Local energies for the three-state quantum Potts model on a triangle with a tail

The bonds ⟨ij⟩ are 1–2, 1–3, 2–3, 3–4. Each site has one of three colours. A bond with equal colours has energy J, and each change of one site's colour has amplitude −h. Enclose the lowest eigenvalue E₀ for
  (a) J = −2 on 1–2 and 4 elsewhere; h = 1 on site 4 and 2 elsewhere
  (b) J = −1 on 1–2, 3–4 and 3 elsewhere; h = 3

Bounds are rounded outwards (lower ones down, upper ones up). Percentages come from the rounded numbers as printed.

(a) No off-diagonal element is positive, so by Perron–Frobenius some ground state is nonnegative and has every symmetry. Up to the site permutation (1 2), and renaming the colours, the amplitudes (with their weights) are ψ₁ on AAAA (3), ψ₂ on AAAB (6), ψ₃ on AABA (6), ψ₄ on AABB (6), ψ₅ on AABC (6), ψ₆ on ABAA (12), ψ₇ on ABAB (12), ψ₈ on ABAC (12), ψ₉ on ABCA (12), ψ₁₀ on ABCC (6). The weight w counts the configurations that share an amplitude. H is symmetric for the squared norm Σ wψ², and ⟨H⟩ = Σ wψ(Hψ)/Σ wψ². On the amplitudes, H acts as
  (Hψ)₁ = 10ψ₁ − 2ψ₂ − 4ψ₃ − 8ψ₆
  (Hψ)₂ = −ψ₁ + 5ψ₂ − 2ψ₄ − 2ψ₅ − 4ψ₇ − 4ψ₈
  (Hψ)₃ = −2ψ₁ − 4ψ₃ − ψ₄ − ψ₅ − 4ψ₇ − 4ψ₉
  (Hψ)₄ = −2ψ₂ − ψ₃ + 2ψ₄ − 3ψ₅ − 4ψ₆ − 4ψ₁₀
  (Hψ)₅ = −2ψ₂ − ψ₃ − 3ψ₄ − 2ψ₅ − 4ψ₈ − 4ψ₉
  (Hψ)₆ = −2ψ₁ − 2ψ₄ + 6ψ₆ − 3ψ₇ − ψ₈ − 2ψ₉ − 2ψ₁₀
  (Hψ)₇ = −2ψ₂ − 2ψ₃ − 3ψ₆ + 4ψ₇ − 3ψ₈ − 4ψ₉
  (Hψ)₈ = −2ψ₂ − 2ψ₅ − ψ₆ − 3ψ₇ + 2ψ₈ − 2ψ₉ − 2ψ₁₀
  (Hψ)₉ = −2ψ₃ − 2ψ₅ − 2ψ₆ − 4ψ₇ − 2ψ₈ − ψ₉ − ψ₁₀
  (Hψ)₁₀ = −4ψ₄ − 4ψ₆ − 4ψ₈ − 2ψ₉ + 4ψ₁₀
The row sums are −4, −8, −16, −12, −16, −6, −10, −10, −14, −10, so E₀ ≥ −16 (Gershgorin).

For any positive ψ, the lowest level is a weighted average of the entry-by-entry ratios Hψ/ψ, as the overlap of ψ with that nonnegative ground state shows. So the least ratio is a lower bound (Barta), while ⟨H⟩ is an upper bound. ψ = (3, 3, 5, 4, 5, 3, 3, 3, 4, 3) gives Hψ = (−20, −30, −63, −42, −61, −22, −38, −36, −51, −36), with ratios of about −6.67, −10, −12.6, −10.5, −12.2, −7.33, −12.67, −12, −12.75, −12. The least gives E₀ ≥ −51/4 = −12.75, and ⟨H⟩ = (−180 − 540 − 1890 − 1008 − 1830 − 792 − 1368 − 1296 − 2448 − 648)/(27 + 54 + 150 + 96 + 150 + 108 + 108 + 108 + 192 + 54) = −4000/349 ≤ −11.4613.

ψ = (8, 10, 20, 13, 19, 8, 12, 11, 16, 10) gives Hψ = (−84, −114, −240, −143, −225, −93, −133, −132, −190, −120), with ratios of about −10.5, −11.4, −12, −11, −11.84, −11.625, −11.08, −12, −11.875, −12. The least gives E₀ ≥ −12, and ⟨H⟩ = (−2016 − 6840 − 28800 − 11154 − 25650 − 8928 − 19152 − 17424 − 36480 − 7200)/(192 + 600 + 2400 + 1014 + 2166 + 768 + 1728 + 1452 + 3072 + 600) ≤ −11.6955.

Hence −12 ≤ E₀ ≤ −11.6955, a gap of 3.1% of the trial energy's depth below the best unsymmetrized configuration (at −2). Numerically (uncertified) E₀ ≈ −11.7048, so the lower bound has 97% of the slack.

(b) Now
  (Hψ)₁ = 4ψ₁ − 6ψ₂ − 6ψ₃ − 12ψ₆
  (Hψ)₂ = −3ψ₁ + 2ψ₂ − 3ψ₄ − 3ψ₅ − 6ψ₇ − 6ψ₈
  (Hψ)₃ = −3ψ₁ − 4ψ₃ − 3ψ₄ − 3ψ₅ − 6ψ₇ − 6ψ₉
  (Hψ)₄ = −3ψ₂ − 3ψ₃ − 2ψ₄ − 6ψ₅ − 6ψ₆ − 6ψ₁₀
  (Hψ)₅ = −3ψ₂ − 3ψ₃ − 6ψ₄ − ψ₅ − 6ψ₈ − 6ψ₉
  (Hψ)₆ = −3ψ₁ − 3ψ₄ − ψ₆ − 6ψ₇ − 3ψ₈ − 3ψ₉ − 3ψ₁₀
  (Hψ)₇ = −3ψ₂ − 3ψ₃ − 6ψ₆ + 3ψ₇ − 6ψ₈ − 6ψ₉
  (Hψ)₈ = −3ψ₂ − 3ψ₅ − 3ψ₆ − 6ψ₇ − 3ψ₉ − 3ψ₁₀
  (Hψ)₉ = −3ψ₃ − 3ψ₅ − 3ψ₆ − 6ψ₇ − 3ψ₈ − 3ψ₉ − 3ψ₁₀
  (Hψ)₁₀ = −6ψ₄ − 6ψ₆ − 6ψ₈ − 6ψ₉ − ψ₁₀
The row sums are −20, −19, −25, −26, −25, −22, −21, −21, −24, −25, so E₀ ≥ −26.

ψ = (4, 4, 5, 5, 5, 4, 4, 4, 5, 5) gives Hψ = (−86, −82, −116, −121, −116, −97, −93, −93, −108, −113), with ratios −21.5, −20.5, −23.2, −24.2, −23.2, −24.25, −23.25, −23.25, −21.6, −22.6. The least gives E₀ ≥ −97/4 = −24.25, and ⟨H⟩ = (−1032 − 1968 − 3480 − 3630 − 3480 − 4656 − 4464 − 4464 − 6480 − 3390)/(48 + 96 + 150 + 150 + 150 + 192 + 192 + 192 + 300 + 150) = −343/15 ≤ −22.8666.

ψ = (12, 11, 15, 16, 15, 13, 12, 12, 14, 15) gives Hψ = (−264, −251, −345, −368, −345, −292, −276, −276, −324, −345), with ratios of about −22, −22.82, −23, −23, −23, −22.46, −23, −23, −23.14, −23. The least gives E₀ ≥ −162/7 ≥ −23.1429, and ⟨H⟩ = (−9504 − 16566 − 31050 − 35328 − 31050 − 45552 − 39744 − 39744 − 54432 − 31050)/(432 + 726 + 1350 + 1536 + 1350 + 2028 + 1728 + 1728 + 2352 + 1350) = −5567/243 ≤ −22.9094.

Hence −23.1429 ≤ E₀ ≤ −22.9094, a gap of 1.1% of the trial energy's depth below the best unsymmetrized configuration (at −2). Numerically E₀ ≈ −22.9128, so the lower bound has 99% of the slack.